The minimal polynomial of eight Pauli strings on two qubits

Each site has a spin ½ with Pauli matrices X, Y, Z, and a string is a product of these. Without writing a matrix, find the lowest eigenvalue E₀ of
  (a) H = −2X₁ + Z₁ − Y₁ + Z₁X₂ + 3X₁Z₂ + Z₁Z₂ + 3Y₁Z₂ + 2Y₁Y₂
  (b) H = −X₁ + Z₁ + Y₁ + Z₁X₂ − X₁Z₂ + Z₁Z₂ − Y₁Z₂ − Y₁Y₂
  (c) H = X₁ − Z₁ + Y₁ + Z₁X₂ + X₁Z₂ + Z₁Z₂ − Y₁Z₂ − Y₁Y₂

Bounds are rounded outwards (lower ones down, upper ones up). Percentages come from the rounded numbers as printed, and are rounded up.

(a) In H², only commuting pairs leave cross terms:
  2(−2X₁)(3X₁Z₂) = −12Z₂
  2(Z₁)(Z₁X₂) = 2X₂
  2(Z₁)(Z₁Z₂) = 2Z₂
  2(−Y₁)(3Y₁Z₂) = −6Z₂
  2(−Y₁)(2Y₁Y₂) = −4Y₂
  2(Z₁X₂)(3X₁Z₂) = 6Y₁Y₂
  2(Z₁X₂)(3Y₁Z₂) = −6X₁Y₂
  2(Z₁X₂)(2Y₁Y₂) = 4X₁Z₂
  2(3X₁Z₂)(2Y₁Y₂) = 12Z₁X₂
  2(Z₁Z₂)(2Y₁Y₂) = −4X₁X₂
Multiplying on,
  H² = 30 − 16Z₂ + 2X₂ + 4X₁Z₂ − 6X₁Y₂ − 4X₁X₂ − 4Y₂ + 6Y₁Y₂ + 12Z₁X₂
  H³ = 36 − 108X₁ + 16Z₁ − 86Y₁ + 76Z₁X₂ + 152X₁Z₂ + 22Z₁Z₂ + 112Y₁Z₂ + 108Y₁Y₂ − 16Z₁Y₂ − 8Y₁X₂ − 10X₁X₂ − 28X₁Y₂ − 8Z₂ + 6Y₂ + 20X₂
  H⁴ = 1424 − 48Y₁ + 48Z₁ − 960Z₂ + 144Y₁Z₂ + 48Z₁Z₂ − 96X₁ + 120X₂ + 384X₁Z₂ − 360X₁Y₂ − 240X₁X₂ − 240Y₂ + 456Y₁Y₂ + 768Z₁X₂

Try H⁴ = a + bH + cH² + dH³. Four of the coefficients require
  Z₁Y₂: −16d = 0
  X₁: −2b − 108d = −96
  Z₂: −16c − 8d = −960
  constant: a + 30c + 36d = 1424
The only solution is a = −376, b = 48, c = 60, d = 0, and it fits every string. No lower degree works, so the eigenvalues are exactly the roots of x⁴ − 60x² − 48x + 376. At x = −6.66 − u, it is u⁴ + 26.64u³ + 206.1336u² + 430.43…u + 1.76…, which has no zero for u ≥ 0, and at x = −6.65 it has the other sign, about −2.52. So the lowest root lies between −6.66 and −6.65.

For comparison, take the state (unnormalized, with Z = 1 on ↑):
  6|↑↓⟩ + (−2 + i)|↓↑⟩ + (4 + 4i)|↓↓⟩ on sites 1 and 2, with ⟨X₁⟩ = ⟨Y₁⟩ = 48/73, ⟨Z₁⟩ = −1/73, ⟨X₁Z₂⟩ = ⟨Y₁Z₂⟩ = −48/73, ⟨Y₁Y₂⟩ = −24/73, ⟨Z₁X₂⟩ = 8/73, ⟨Z₁Z₂⟩ = −9/73
This gives ⟨H⟩ = −2·(48/73) − 1/73 − 48/73 + 8/73 + 3·(−48/73) − 9/73 + 3·(−48/73) + 2·(−24/73) = −482/73 ≤ −6.6027. So −6.66 ≤ E₀ ≤ −6.65, and that state misses at most 0.87% of E₀.

(b) The cross terms are
  2(−X₁)(−X₁Z₂) = 2Z₂
  2(Z₁)(Z₁X₂) = 2X₂
  2(Z₁)(Z₁Z₂) = 2Z₂
  2(Y₁)(−Y₁Z₂) = −2Z₂
  2(Y₁)(−Y₁Y₂) = −2Y₂
  2(Z₁X₂)(−X₁Z₂) = −2Y₁Y₂
  2(Z₁X₂)(−Y₁Z₂) = 2X₁Y₂
  2(Z₁X₂)(−Y₁Y₂) = −2X₁Z₂
  2(−X₁Z₂)(−Y₁Y₂) = 2Z₁X₂
  2(Z₁Z₂)(−Y₁Y₂) = 2X₁X₂
Multiplying on,
  H² = 8 + 2Z₂ + 2X₂ − 2X₁Z₂ + 2X₁Y₂ + 2X₁X₂ − 2Y₂ − 2Y₁Y₂ + 2Z₁X₂
  H³ = 6 − 10X₁ + 12Z₁ + 8Y₁ + 16Z₁X₂ − 14X₁Z₂ + 12Z₁Z₂ − 8Y₁Z₂ − 16Y₁Y₂ − 4Z₁Y₂ + 4Y₁X₂ + 4X₁Y₂ + 2Z₂ − 4Y₂
  H⁴ = 96 + 8Y₁ + 8Z₁ + 32Z₂ − 8Y₁Z₂ + 8Z₁Z₂ − 8X₁ + 32X₂ − 40X₁Z₂ + 32X₁Y₂ + 32X₁X₂ − 32Y₂ − 40Y₁Y₂ + 40Z₁X₂

Try H⁴ = a + bH + cH² + dH³. Four of the coefficients require
  X₂: 2c = 32
  Z₁Y₂: −4d = 0
  X₁: −b − 10d = −8
  constant: a + 8c + 6d = 96
The only solution is a = −32, b = 8, c = 16, d = 0, which fits every string and gives x⁴ − 16x² − 8x + 32 = (x − 4)(x + 2)(x² + 2x − 4). The lowest root is −1 − √5 ≈ −3.2361.

Dividing out that root leaves q(x) = x³ + (−1 − √5)x² + (−10 + 2√5)x − 8 + 8√5, with q(E₀) = −40, and the projector on the lowest level is
  q(H)/q(E₀) = (1/4)[1 + (√5/5)X₁ + (−1/5 − √5/5)Z₁ + (1/5 − √5/5)Y₁ − (2/5)Z₁X₂ + (1/5)X₁Z₂ + (−1/5 − √5/5)Z₁Z₂ + (−1/5 + √5/5)Y₁Z₂ + (2/5)Y₁Y₂ + (√5/5)Z₂ + (1/5 + √5/5)X₂ + (−1/5 + √5/5)X₁Y₂ + (1/5 + √5/5)X₁X₂ + (1/5 − √5/5)Y₂ + (2/5)Z₁Y₂ − (2/5)Y₁X₂].
Its trace is 4·(1/4) = 1, the number of ground states, and each coefficient in the bracket is that string's mean over them. As a check, ⟨H⟩ = −√5/5 − 1/5 − √5/5 + 1/5 − √5/5 − 2/5 − 1/5 − 1/5 − √5/5 + 1/5 − √5/5 − 2/5 = −1 − √5.

(c) The cross terms are
  2(X₁)(X₁Z₂) = 2Z₂
  2(−Z₁)(Z₁X₂) = −2X₂
  2(−Z₁)(Z₁Z₂) = −2Z₂
  2(Y₁)(−Y₁Z₂) = −2Z₂
  2(Y₁)(−Y₁Y₂) = −2Y₂
  2(Z₁X₂)(X₁Z₂) = 2Y₁Y₂
  2(Z₁X₂)(−Y₁Z₂) = 2X₁Y₂
  2(Z₁X₂)(−Y₁Y₂) = −2X₁Z₂
  2(X₁Z₂)(−Y₁Y₂) = −2Z₁X₂
  2(Z₁Z₂)(−Y₁Y₂) = 2X₁X₂
Multiplying on,
  H² = 8 − 2Z₂ − 2X₂ − 2X₁Z₂ + 2X₁Y₂ + 2X₁X₂ − 2Y₂ + 2Y₁Y₂ − 2Z₁X₂
  H³ = −6 + 6X₁ − 12Z₁ + 12Y₁ + 16Z₁X₂ + 10X₁Z₂ + 12Z₁Z₂ − 12Y₁Z₂ − 16Y₁Y₂ − 4X₁X₂ − 4X₁Y₂ − 2Z₂ + 4Y₂ + 4X₂
  H⁴ = 96 − 8Y₁ + 8Z₁ − 32Z₂ + 8Y₁Z₂ − 8Z₁Z₂ − 8X₁ − 32X₂ − 40X₁Z₂ + 32X₁Y₂ + 32X₁X₂ − 32Y₂ + 40Y₁Y₂ − 40Z₁X₂

Try H⁴ = a + bH + cH² + dH³. Four of the coefficients require
  X₁: b + 6d = −8
  Z₁: −b − 12d = 8
  Z₂: −2c − 2d = −32
  constant: a + 8c − 6d = 96
The only solution is a = −32, b = −8, c = 16, d = 0, which fits every string and gives x⁴ − 16x² + 8x + 32 = (x − 2)(x + 4)(x² − 2x − 4). The factor x² − 2x − 4 first vanishes at 1 − √5 ≈ −1.24. The lowest root is −4.

Now q(x) = x³ − 4x² + 8, with q(E₀) = −120, and
  q(H)/q(E₀) = (1/4)[1 − (1/5)Z₂ − (2/5)X₂ − (3/5)X₁Z₂ + (2/5)X₁Y₂ + (2/5)X₁X₂ − (2/5)Y₂ + (4/5)Y₁Y₂ − (4/5)Z₁X₂ − (1/5)X₁ + (2/5)Z₁ − (2/5)Y₁ − (2/5)Z₁Z₂ + (2/5)Y₁Z₂].
Its trace is 4·(1/4) = 1. As a check, ⟨H⟩ = −1/5 − 2/5 − 2/5 − 4/5 − 3/5 − 2/5 − 2/5 − 4/5 = −4.